A Schur complement for Rydberg atoms with blockade on a graph of six sites and seven bonds

The bonds ⟨ij⟩ are 1–2, 2–3, 2–4, 3–4, 3–5, 4–5, 5–6. Each atom is 0 or 1 (excited, at energy δ), and bonded atoms are never both excited. Each allowed flip has amplitude −g. Enclose the lowest eigenvalue E₀ for
  (a) g = 1; δ = −4
  (b) g = 1 on sites 1, 6 and 3 elsewhere; δ = −4 on sites 1, 6, 1 on sites 2, 5 and 4 elsewhere
  (c) g = 1; δ = 4

Bounds, including intermediate ones, are rounded outwards (lower ones down, upper ones up). Percentages come from the rounded numbers as printed.

(a) No off-diagonal element is positive, so by Perron–Frobenius some ground state is nonnegative and has every symmetry. Up to the site permutations (3 4) and (1 6)(2 5), the amplitudes (with their weights) are ψ₁ on 000000 (1), ψ₂ on 100000 (2), ψ₃ on 010000 (2), ψ₄ on 001000 (2), ψ₅ on 101000 (4), ψ₆ on 100010 (2), ψ₇ on 100001 (1), ψ₈ on 010010 (1), ψ₉ on 101001 (2). The weight w counts the configurations that share an amplitude. H is symmetric for the squared norm Σ wψ², and ⟨H⟩ = Σ wψ(Hψ)/Σ wψ². On the amplitudes, H acts as
  (Hψ)₁ = −2ψ₂ − 2ψ₃ − 2ψ₄
  (Hψ)₂ = −ψ₁ − 4ψ₂ − 2ψ₅ − ψ₆ − ψ₇
  (Hψ)₃ = −ψ₁ − 4ψ₃ − ψ₆ − ψ₈
  (Hψ)₄ = −ψ₁ − 4ψ₄ − 2ψ₅
  (Hψ)₅ = −ψ₂ − ψ₄ − 8ψ₅ − ψ₉
  (Hψ)₆ = −ψ₂ − ψ₃ − 8ψ₆
  (Hψ)₇ = −2ψ₂ − 8ψ₇ − 2ψ₉
  (Hψ)₈ = −2ψ₃ − 8ψ₈
  (Hψ)₉ = −2ψ₅ − ψ₇ − 12ψ₉

Single out ψ₉, which has the lowest diagonal entry. Call its index a, and write Hₐₖ for the coefficient of ψₖ in (Hψ)ₐ. The block Q of the other amplitudes has no positive off-diagonal element. So for any positive vector u, it exceeds the diagonal matrix of the ratios dₖ = (Qu)ₖ/uₖ by a sum of squares. Eliminating those amplitudes then proves H ≥ E, if E is below every dₖ and Σₖ HₐₖHₖₐ/(dₖ − E) ≤ Hₐₐ − E. With u = (1, …, 1) the ratios are −6, −9, −7, −7, −10, −10, −10, −10, and E = −13.24 passes:
  2/(−10 + 13.24) + 2/(−10 + 13.24) ≤ 1.2346 ≤ −12 + 13.24 = 1.24.

With u = (1, 2, 1, 1, 3, 1, 6, 1) the ratios are −8, −11, −7, −11, −9, −11, −26/3, −10, and E = −12.97 passes:
  2/(−9 + 12.97) + 2/(−26/3 + 12.97) ≤ 0.9686 ≤ −12 + 12.97 = 0.97.

For an upper bound, ψ = (1, 3, 0, 2, 7, 1, 13, 0, 29) has Hψ = (−10, −41, −2, −23, −90, −11, −168, 0, −375) and ⟨H⟩ = (−10 − 246 − 92 − 2520 − 22 − 2184 − 21750)/(1 + 18 + 8 + 196 + 2 + 169 + 1682) = −6706/519 ≤ −12.9210. Second-order perturbation theory, Hₐₐ − Σₖ HₐₖHₖₐ/(Hₖₖ − Hₐₐ), gives −12 − 1/2 − 1/2 = −13, provably too low.

Hence −12.97 ≤ E₀ ≤ −12.9210, a gap of 5.3% of the trial energy's depth below the best unsymmetrized configuration (at −12). Numerically (uncertified) E₀ ≈ −12.9238, so the lower bound has 94% of the slack.

(b) Now
  (Hψ)₁ = −2ψ₂ − 6ψ₃ − 6ψ₄
  (Hψ)₂ = −ψ₁ − 4ψ₂ − 6ψ₅ − 3ψ₆ − ψ₇
  (Hψ)₃ = −3ψ₁ + ψ₃ − ψ₆ − 3ψ₈
  (Hψ)₄ = −3ψ₁ + 4ψ₄ − 2ψ₅
  (Hψ)₅ = −3ψ₂ − ψ₄ − ψ₉
  (Hψ)₆ = −3ψ₂ − ψ₃ − 3ψ₆
  (Hψ)₇ = −2ψ₂ − 8ψ₇ − 6ψ₉
  (Hψ)₈ = −6ψ₃ + 2ψ₈
  (Hψ)₉ = −2ψ₅ − 3ψ₇ − 4ψ₉

Single out ψ₇. With u = (2, 5, 1, 1, 2, 2, 1, 5) the ratios are −11, −8, −10, −6, −21/2, −11, −4, −24/5, and E = −11.35 passes:
  2/(−8 + 11.35) + 18/(−24/5 + 11.35) ≤ 3.3452 ≤ −8 + 11.35 = 3.35.

For an upper bound, ψ = (2, 7, 1, 1, 3, 3, 24, 0, 11) has Hψ = (−26, −81, −8, −8, −33, −31, −272, −6, −122) and ⟨H⟩ = (−52 − 1134 − 16 − 16 − 396 − 186 − 6528 − 2684)/(4 + 98 + 2 + 2 + 36 + 18 + 576 + 242) = −5506/489 ≤ −11.2597. Second-order perturbation theory gives −8 − 1/2 − 9/2 = −13, provably too low.

Hence −11.35 ≤ E₀ ≤ −11.2597, a gap of 2.8% of the trial energy's depth below the best unsymmetrized configuration (at −8). Numerically E₀ ≈ −11.2687, so the lower bound has 90% of the slack.

(c) Now
  (Hψ)₁ = −2ψ₂ − 2ψ₃ − 2ψ₄
  (Hψ)₂ = −ψ₁ + 4ψ₂ − 2ψ₅ − ψ₆ − ψ₇
  (Hψ)₃ = −ψ₁ + 4ψ₃ − ψ₆ − ψ₈
  (Hψ)₄ = −ψ₁ + 4ψ₄ − 2ψ₅
  (Hψ)₅ = −ψ₂ − ψ₄ + 8ψ₅ − ψ₉
  (Hψ)₆ = −ψ₂ − ψ₃ + 8ψ₆
  (Hψ)₇ = −2ψ₂ + 8ψ₇ − 2ψ₉
  (Hψ)₈ = −2ψ₃ + 8ψ₈
  (Hψ)₉ = −2ψ₅ − ψ₇ + 12ψ₉

Single out ψ₁. With u = (1, …, 1) the ratios are 0, 2, 2, 5, 6, 4, 6, 9, and E = −2.09 passes:
  2/(0 + 2.09) + 2/(2 + 2.09) + 2/(2 + 2.09) ≤ 1.9350 ≤ 2.09.

With u = (3, 3, 3, 1, 1, 1, 1, 1) the ratios are 8/3, 10/3, 10/3, 1, 2, 0, 2, 9, and E = −1.36 passes:
  2/(8/3 + 1.36) + 2/(10/3 + 1.36) + 2/(10/3 + 1.36) ≤ 1.3490 ≤ 1.36.

For an upper bound, ψ = (23, 5, 5, 5, 1, 1, 1, 1, 0) has Hψ = (−30, −7, −5, −5, −2, −2, −2, −2, −3) and ⟨H⟩ = (−690 − 70 − 50 − 50 − 8 − 4 − 2 − 2)/(529 + 50 + 50 + 50 + 4 + 2 + 1 + 1) = −292/229 ≤ −1.2751. Second-order perturbation theory gives −1/2 − 1/2 − 1/2 = −1.5, provably too low.

Hence −1.36 ≤ E₀ ≤ −1.2751, a gap of 6.7% of the trial energy's depth below the best unsymmetrized configuration (at 0). Numerically E₀ ≈ −1.2804, so the lower bound has 94% of the slack.